Bazley's projection for a perturbed oscillator in three dimensions

(a) A particle in three dimensions has H = −∇² + V with V = V₀ + P, V₀ = r²/4 and P = 4/(r²(r² + 1)) (ħ²/2m = 1). E₀ is its lowest energy. Bound E₀ from below using only matrix elements of 1/P.
(b) As in (a), with V₀ = 4r².

Bounds are rounded outwards (lower ones down, upper ones up). Gaps and percentages come from the rounded numbers as printed.

(a) The ground state has no node, so work among radial states. Here ∇²ψ = ψ″ + 2ψ′/r, with weight r².

With V₀ alone the levels are eₙ = (1/2)(4n + 3), so E₀ ≥ 3/2. As P > 0, Cauchy–Schwarz gives P ≥ Σ|φᵢ⟩(M⁻¹)ᵢⱼ⟨φⱼ| over the first few eigenfunctions, with Mᵢⱼ = (φᵢ, φⱼ/P). This leaves all other levels unmoved. Here 1/P = r⁴/4 + r²/4. In units of ‖φ₀‖², integrals are averages over e^(−r²/2), with ⟨rⁿ⁺²⟩/⟨rⁿ⟩ = n + 3.

Start with φ₀ = e^(−r²/4):
  M₀₀ = ⟨r²/4 + r⁴/4⟩ = 3/4 + 15/4 = 9/2
The lowest level moves to 3/2 + 2/9 = 31/18, which is under e₁ = 7/2 and so bounds E₀.

Add φ₁ = (1 − r²/3)e^(−r²/4), of energy 7/2 and squared norm 2/3:
  M₀₁ = ⟨r²/4 + r⁴/6 − r⁶/12⟩ = 3/4 + 5/2 − 35/4 = −11/2
  M₁₁ = ⟨r²/4 + r⁴/12 − 5r⁶/36 + r⁸/36⟩ = 3/4 + 5/4 − 175/12 + 105/4 = 41/3
On this span the operator is diag(e) + M⁻¹diag(‖φ‖²) = [[1453/750, 44/375], [22/125, 899/250]]. Its characteristic equation 1500E² − 8300E + 10419 = 0 has no root below 1.92, which is under e₂ = 11/2 and so bounds E₀.

Add φ₂ = (1 − 2r²/3 + r⁴/15)e^(−r²/4), of energy 11/2 and squared norm 8/15:
  M₀₂ = ⟨r²/4 + r⁴/12 − 3r⁶/20 + r⁸/60⟩ = 3/4 + 5/4 − 63/4 + 63/4 = 2
  M₁₂ = ⟨r²/4 − 8r⁶/45 + r⁸/15 − r¹⁰/180⟩ = 3/4 − 56/3 + 63 − 231/4 = −38/3
  M₂₂ = ⟨r²/4 − r⁴/12 − 17r⁶/90 + 11r⁸/90 − 19r¹⁰/900 + r¹²/900⟩ = 3/4 − 5/4 − 119/6 + 231/2 − 4389/20 + 3003/20 = 388/15
On this span the operator is diag(e) + M⁻¹diag(‖φ‖²) = [[19757/9310, 3508/13965, 1016/13965], [1754/4655, 34833/9310, 368/4655], [127/931, 92/931, 10341/1862]]. Its characteristic equation 111720E³ − 1275540E² + 4512606E − 4862239 = 0 has no root below 2.06, which is under e₃ = 15/2 and so bounds E₀.

Upper bound. Take ψ = (r² + r⁴)φ with φ = e^(−r²/2), where the prefactor cancels the denominator of P. Averaging over the normalized φ², ⟨rⁿ⁺²⟩/⟨rⁿ⟩ = (n + 3)/2, so ⟨r²⟩ = 3/2, ⟨r⁴⟩ = 15/4, ⟨r⁶⟩ = 105/8, ⟨r⁸⟩ = 945/16 and ⟨r¹⁰⟩ = 10395/32. Then
  norm = ⟨r⁸ + 2r⁶ + r⁴⟩ = 945/16 + 105/4 + 15/4 = 1425/16
  kinetic = ⟨r¹⁰ − 6r⁸ + 5r⁶ + 12r⁴ + 4r²⟩ = 10395/32 − 2835/8 + 525/8 + 45 + 6 = 2787/32
  potential = ⟨r¹⁰/4 + r⁸/2 + r⁶/4 + 4r⁴ + 4r²⟩ = 10395/128 + 945/32 + 105/32 + 15 + 6 = 17283/128
and E₀ ≤ (2787/32 + 17283/128)/(1425/16) = 9477/3800 < 2.494.

So 2.060 ≤ E₀ ≤ 2.494, a gap of 56% of the shift that P causes (0.780). Numerically (uncertified) E₀ ≈ 2.2797. On the same scale the lower bounds 1.500, 1.722, 1.920 and 2.060 miss it by 100%, 72%, 46% and 28%, and the upper by 27%.

(b) With V₀ alone the levels are eₙ = 2(4n + 3), so E₀ ≥ 6. Here 1/P = r⁴/4 + r²/4. In units of ‖φ₀‖², integrals are averages over e^(−2r²), with ⟨rⁿ⁺²⟩/⟨rⁿ⟩ = (n + 3)/4.

Start with φ₀ = e^(−r²):
  M₀₀ = ⟨r²/4 + r⁴/4⟩ = 3/16 + 15/64 = 27/64
The lowest level moves to 6 + 64/27 = 226/27, which is under e₁ = 14 and so bounds E₀.

Add φ₁ = (1 − 4r²/3)e^(−r²), of energy 14 and squared norm 2/3:
  M₀₁ = ⟨r²/4 − r⁴/12 − r⁶/3⟩ = 3/16 − 5/64 − 35/64 = −7/16
  M₁₁ = ⟨r²/4 − 5r⁴/12 − 2r⁶/9 + 4r⁸/9⟩ = 3/16 − 25/64 − 35/96 + 105/64 = 103/96
On this span the operator is diag(e) + M⁻¹diag(‖φ‖²) = [[16222/1605, 1792/1605], [896/535, 8066/535]]. Its characteristic equation 1605E² − 40420E + 241572 = 0 has no root below 9.75, which is under e₂ = 22 and so bounds E₀.

Upper bound. Take ψ = (r² + r⁴)φ with φ = e^(−5r²/3), where the prefactor cancels the denominator of P. Averaging over the normalized φ², ⟨rⁿ⁺²⟩/⟨rⁿ⟩ = 3(n + 3)/20, so ⟨r²⟩ = 9/20, ⟨r⁴⟩ = 27/80, ⟨r⁶⟩ = 567/1600, ⟨r⁸⟩ = 15309/32000 and ⟨r¹⁰⟩ = 505197/640000. Then
  norm = ⟨r⁸ + 2r⁶ + r⁴⟩ = 15309/32000 + 567/800 + 27/80 = 48789/32000
  kinetic = ⟨100r¹⁰/9 − 40r⁸/9 − 116r⁶/9 + 8r⁴/3 + 4r²⟩ = 56133/6400 − 1701/800 − 1827/400 + 9/10 + 9/5 = 30573/6400
  potential = ⟨4r¹⁰ + 8r⁸ + 4r⁶ + 4r⁴ + 4r²⟩ = 505197/160000 + 15309/4000 + 567/400 + 27/20 + 9/5 = 1848357/160000
and E₀ ≤ (30573/6400 + 1848357/160000)/(48789/32000) = 96766/9035 < 10.72.

So 9.75 ≤ E₀ ≤ 10.72, a gap of 22% of the shift that P causes (4.45). Numerically (uncertified) E₀ ≈ 10.450. On the same scale the lower bounds 6.00, 8.37 and 9.75 miss it by 100%, 47% and 16%, and the upper by 6.1%.